A copper complex with 7 nuclei, in a field

An electron spin 1/2 has H = 50 Sᶻ + Σ A S·I (model values, MHz) with 1 × ⁶³Cu (I = 3/2, A = 50), 2 × ¹H (I = 1/2, A = 12), 2 × ¹H (I = 1/2, A = 4) and 2 × ³¹P (I = 1/2, A = −6). Bound the lowest energy E at M = Sᶻ + Σ Iᶻ = −3, 0 and 3.

Bounds are rounded outwards (lower ones down, upper ones up), and the pieces' minima and the coefficients in Hψ/ψ are rounded down. Gains and percentages come from the printed bounds.

A star of bonds has no sign problem, so by Perron–Frobenius each group's total spin K is maximal in the lowest state, K = (3/2, 1, 1, 1). Give each a piece A S·K + βSᶻ − μm, with m = Sᶻ + Kᶻ. These sum to H − μM if Σβ = 50 + 3μ, and then E ≥ μM + the sum of their minima. Their lower Breit–Rabi levels are −A/4 − μm − ½√(A²(K+½)² + 2Aβm + β²), or AK/2 ± β/2 − μm in the stretched states m = ±(K+½). With μ = 0, β = (35, 11, 4, 0) gives E ≥ −73.174 − 15.011 − 5.124 − 3.000 = −96.309 at every M.

Barta's bound is E ≥ min Hψ/ψ for any ψ > 0, with the off-diagonal elements made negative. View a group as 2K qubits with n up, and take ψ = Π zⁿ. To the diagonal energy, flip-flops add −Σ|A|z(2K − n)/2 with the electron up, and −Σ|A|n/(2z) with it down.

M = −3. The basis state Sᶻ = −1/2, Kᶻ = (1/2, −1, −1, −1) gives E ≤ −(50 + 50×1/2 − 12×1 − 4×1 + 6×1)/2 = −32.5. With μ = −9 the minima are:
  A = 50, β = 34.9, at m = 0: −12.5 − ½√(100² + 34.9²) ≥ −65.458
  A = 12, β = 5.5, at m = −1/2: −3 − 4.5 − ½√(18² − 66 + 5.5²) ≥ −15.989
  A = 4, β = −3.9, at m = −1/2: −1 − 4.5 − ½√(6² + 15.6 + 3.9²) ≥ −9.587
  A = −6, β = −13.5, at m = −3/2 (stretched): −3 + 6.75 − 13.5 ≥ −9.750
So E ≥ −65.458 − 15.989 − 9.587 − 9.750 + 27 = −73.784. With z = (0.89, 0.13, 0.039, 0.053), Hψ/ψ is at least:
  electron up, Σn = 1: −86.284 + 47.25n₁ + 6.78n₂ + 2.078n₃ − 2.841n₄, least at (0, 0, 0, 1): −89.125
  electron down, Σn = 2: 17.5 − 53.09n₁ − 52.154n₂ − 53.283n₃ − 53.604n₄, least at (0, 0, 0, 2): −89.708
So E ≥ −89.708 by Barta. Diagonalizing 14 states certifies [−67.898, −67.897], with ⟨Kᶻ⟩ ≈ (0.04, −0.91, −0.99, −0.98).

M = 0. The basis state Sᶻ = −1/2, Kᶻ = (3/2, 1, −1, −1) gives E ≤ −(50 + 50×3/2 + 12×1 − 4×1 + 6×1)/2 = −69.5. With μ = −4 the minima are:
  A = 50, β = 25.7, at m = 1: −12.5 + 4 − ½√(100² + 2570 + 25.7²) ≥ −66.012
  A = 12, β = 15.7, at m = 1/2: −3 + 2 − ½√(18² + 188.4 + 15.7²) ≥ −14.774
  A = 4, β = 4, at m = −3/2 (stretched): 2 − 2 − 6 ≥ −6.000
  A = −6, β = −7.4, at m = −3/2 (stretched): −3 + 3.7 − 6 ≥ −5.300
So E ≥ −66.012 − 14.774 − 6.000 − 5.300 = −92.086. With z = (1.3, 1.3, 1, 1), Hψ/ψ is at least:
  electron up, Σn = 4: −140.6 + 57.5n₁ + 13.8n₂ + 4n₃, least at (0, 0, 2, 2): −132.6
  electron down, Σn = 5: 17.5 − 44.231n₁ − 10.616n₂ − 4n₃, least at (3, 2, 0, 0): −136.425
So E ≥ −136.425 by Barta. Diagonalizing 44 states certifies [−84.7574, −84.7573], with ⟨Kᶻ⟩ ≈ (1.37, 0.97, −0.97, −0.98).

M = 3. The basis state Sᶻ = −1/2, Kᶻ = (3/2, 1, 1, 0) gives E ≤ −(50 + 50×3/2 + 12×1 + 4×1)/2 = −70.5. With μ = 2 the minima are:
  A = 50, β = 34, at m = 1: −12.5 − 2 − ½√(100² + 3400 + 34²) ≥ −74.825
  A = 12, β = 11, at m = 1/2: −3 − 1 − ½√(18² + 132 + 11²) ≥ −16.011
  A = 4, β = 3, at m = 1/2: −1 − 1 − ½√(6² + 12 + 3²) ≥ −5.775
  A = −6, β = 8, at m = −1/2: 1.5 + 1 − ½√(9² + 48 + 8²) ≥ −4.447
So E ≥ −74.825 − 16.011 − 5.775 − 4.447 + 6 = −95.058. With z = (2.41, 13.2, 41.6, 29.4), Hψ/ψ is at least:
  electron up, Σn = 7: −699.45 + 85.25n₁ + 85.2n₂ + 85.2n₃ + 85.2n₄, least at (1, 2, 2, 2): −103
  electron down, Σn = 8: 17.5 − 35.374n₁ − 6.455n₂ − 2.049n₃ + 2.897n₄, least at (3, 2, 2, 1): −102.733
So E ≥ −103 by Barta. Diagonalizing 14 states certifies [−85.5929, −85.5928], with ⟨Kᶻ⟩ ≈ (1.39, 0.99, 1.00, 0.01).

Each bound's distance from the upper end of E's enclosure, relative to that end's gain below the basis state. The last two bounds optimize a log ψ that is quadratic in the n's:
M | gain | pieces | Barta | quadratic, lower | quadratic, upper
−3 | 35.397 | 17% | 62% | −67.898 (<0.01%) | −67.897 (<0.01%)
0 | 15.2573 | 48% | 339% | −85.47 (4.7%) | −84.7540 (0.022%)
3 | 15.0928 | 63% | 115% | −85.5929 (<0.01%) | −85.5928 (<0.01%)